Ground state of 32 particles with the Riesz repulsion 1/r⁶ in a 3D harmonic trap

32 identical classical particles move in 3 dimensions, each with the energy U = ρ²/2 at distance ρ from the centre. Each of the 496 pairs adds v = 1/r⁶, with r the straight-line distance. Enclose the lowest energy E₀ over all configurations.

Bounds are rounded outwards (lower ones down, upper ones up). Gaps come from the printed bounds.

The tangent in r² at r = 1.93 gives v ≥ 0.077395 − 0.015584r² (rounded outwards). As Σ_pairs r² ≤ 32 Σρ², each particle is left with U − 0.498688ρ² ≥ 0, and E₀ ≥ 38.3.

The best of 600 numerical descents (point group C1), with its particles grouped by ρ, and with distances and energies from the unrounded positions:
particles | ρ | nearest r | ΣU | Σv within
6 | 0.89 to 0.95 | 1.25 to 1.26 | 2.493 | 2.721
26 | 1.75 to 2.18 | 1.27 to 1.4 | 51.411 | 8.296
Pairs between rows add 6.951. The total, verified and rounded up, gives E₀ ≤ 71.88.

Let K(x, x′) = Σ_m K_m(ρ, ρ′) P_m(cos γ), with Legendre polynomials of the angle γ at the centre. If each K_m is a positive semidefinite form in a few functions of ρ, then Σ_ij K, with i = j included, is a sum of squares. Subtracting it and sharing the one-body terms among the pairs gives E₀ ≥ 496 min [v − 2K(x, x′) + W(x) + W(x′)] with W = [U − K(x, x)]/31. With functions adapted to the trial configuration above, a semidefinite program picks K at sampled positions, and the minimum is then bounded rigorously on small cells, and far out by the growth of U. Its dual, the relaxed optimum, is a pair distribution that no configuration need have. The table gives its (uncertified) particle count and mean ρ in zones cut midway between the rows above. Gaps are relative to 32a|v′(a)| = 36.3, with a = 1.32 the median nearest distance.
functions for m = 0, 1, … | relaxed optimum | lower bound | gap | seconds
3 1 1 1 | 24.14 at 1.08, 7.86 at 2.03 | 42.7 | 80% | 4.5
4 3 2 2 1 1 | 4.74 at 0.7, 27.26 at 1.77 | 61.93 | 27% | 5.2
5 3 3 2 2 2 1 1 | 7.65 at 0.95, 24.35 at 1.92 | 67.43 | 12% | 5.2
6 4 4 3 3 2 2 2 1 1 1 | 7.18 at 0.98, 24.82 at 1.97 | 70.33 | 4.3% | 8.6
7 5 5 4 4 3 3 3 2 2 2 1 1 | 6.07 at 0.93, 25.93 at 1.97 | 70.95 | 2.6% | 9.8

Of the best kernel's gap of 0.93 (with shares from unrounded values), 17% is the trial's Σ_ij K, led by m = 8 (5%). Passing from sampled positions to whole cells loses 23%, and the rest is pairs above the minimum.

The number n of particles with ρ < 1.375 is 6 in the trial and 6.07 in the best kernel's relaxed optimum. Once n is fixed, pairs with two, one or no particles there can have separate minima. For n = 6 a new kernel gives 15 × 0.14368 + 156 × 0.14297 + 325 × 0.14333 ≥ 71.04. One more kernel is made for n = 0 to 5 together and one for n = 7 to 32 together (25 s in all), and each n takes the best bound from any kernel, the earlier ones included:
n | E, at least
0 | 71.34
1 | 71.32
2 | 71.29
3 | 71.24
4 | 71.18
5 | 71.10
6 | 71.04
7 | 71.07
8 | 71.11
9 | 71.16
10 | 71.22
11 | 71.28
12 | 71.34
13 | 71.41
14 | 71.49
15 | 71.57
16 | 71.65
17 | 71.74
18 | 71.84
19 to 32 | 71.94
Bounds above 71.88 rule out all but n = 0 to 18 for a ground state. In all, 71.04 ≤ E₀ ≤ 71.88, a gap of 2.3% against the tangent's 93%.